Hydrogen in a spherical cavity with a Neumann wall: local-energy bounds

In atomic units, H = −½∇² − 1/r acts in the 3D continuum region r < 6, with ∂ψ/∂r = 0 at r = 6. Bound E, the lowest level with ℓ = 1, from both sides. Levels are counted within that sector.

Bounds are rounded outwards (lower ones down, upper ones up). Gaps come from the printed numbers.

Put r = 6x and write the radial function as r f(x). On 0 < x < 1,
  Hf = [−x f″ − 4f′ − 12f]/(72x).
The boundary condition is f′(1) = −f(1). If f > 0 inside, E lies between the extremes of the local energy e = Hf/f (Barta). For e to stay finite, f needs f′(0) = −3f(0) (the cusp).

For f = a₀ + a₁x + a₂x² that means 3a₀ + a₁ = 0 and a₀ + 2a₁ + 3a₂ = 0, so f = 3 − 9x + 5x². It has a zero between 0 and 1/2, since f(1/2) = −1/4, and gives no bound.

Degree 5 allows:
  f = 9 − 27x + 42x² − 38x³ + 19x⁴ − 4x⁵,
  f′ = −27 + 84x − 114x² + 76x³ − 20x⁴,
  f″ = 84 − 228x + 228x² − 80x³,
  72x·Hf = −96x + 180x² − 76x³ − 68x⁴ + 48x⁵,
  e = (−24 + 45x − 19x² − 17x³ + 12x⁴)/(162 − 486x + 756x² − 684x³ + 342x⁴ − 72x⁵).
Expand both polynomials in x^j(1 − x)^(5 − j):
j | numerator | denominator | ratio
0 | −24 | 162 | −0.1481
1 | −75 | 324 | −0.2315
2 | −79 | 432 | −0.1829
3 | −44 | 288 | −0.1528
4 | −19 | 108 | −0.1759
5 | −3 | 18 | −0.1667
The denominators are positive, so f has no other zero and e is a weighted mean of the ratios. Rows 1 and 0 prove −0.2315 ≤ E ≤ −0.1481. Subdivision sharpens that to −0.1861 ≤ E ≤ −0.1481, with e least near x = 0.39.

Degree 7 does better:
  f = 29 − 87x + 140x² − 150x³ + 115x⁴ − 61x⁵ + 20x⁶ − 3x⁷,
  f′ = −87 + 280x − 450x² + 460x³ − 305x⁴ + 120x⁵ − 21x⁶,
  f″ = 280 − 900x + 1380x² − 1220x³ + 600x⁴ − 126x⁵,
  72x·Hf = −356x + 1020x² − 1420x³ + 1060x⁴ − 348x⁵ − 30x⁶ + 36x⁷,
  e = (−178 + 510x − 710x² + 530x³ − 174x⁴ − 15x⁵ + 18x⁶)/(1044 − 3132x + 5040x² − 5400x³ + 4140x⁴ − 2196x⁵ + 720x⁶ − 108x⁷).
Expand both polynomials in x^j(1 − x)^(7 − j):
j | numerator | denominator | ratio
0 | −178 | 1044 | −0.17050
1 | −736 | 4176 | −0.17625
2 | −1388 | 8172 | −0.16985
3 | −1600 | 9360 | −0.17094
4 | −1184 | 6840 | −0.17310
5 | −545 | 3168 | −0.17203
6 | −150 | 864 | −0.17361
7 | −19 | 108 | −0.17593
Rows 1 and 2, rounded outwards, prove −0.17625 ≤ E ≤ −0.16984.

The next level in the sector is Δ ≈ 0.288 higher. Polynomials fitted to flatten e about a numerical solution's energy, checked exactly, give:
degree | lower | upper | gap/Δ | seconds
4 | −0.216 | −0.128 | 0.31 | 0.006
6 | −0.1745 | −0.1720 | 0.0087 | 0.008
8 | −0.173306 | −0.173270 | 1.3e-4 | 0.01
10 | −0.17328865 | −0.17328832 | 1.1e-6 | 0.02
13 | −0.17328848793 | −0.17328848778 | 5.2e-10 | 0.02

At E ≈ −0.1733 the eigenfunction's series begins 1 − 3x + 4.85x² − 5.31x³ + 4.44x⁴ − 2.99x⁵, and f/29 begins 1 − 3x + 4.83x² − 5.17x³ + 3.97x⁴ − 2.10x⁵. The printed f of degree 7 has ⟨r⟩ ≈ 4.345, against 4.353 for the eigenfunction (both uncertified). Its bounds are 0.022 Δ apart, while its mean energy is only 1.2e-5 Δ above E (from unrounded values).

Local-energy bounds on the same level as the outer wall moves:
outer wall's r | lower | upper
4.2 | −0.20201 | −0.20200
5.4 | −0.18258 | −0.18257
6 | −0.17329 | −0.17328
7.8 | −0.15093 | −0.15092
Enlarging the cavity from 4.2 to 5.4 raises the level, which couldn't happen with ψ = 0 on that wall.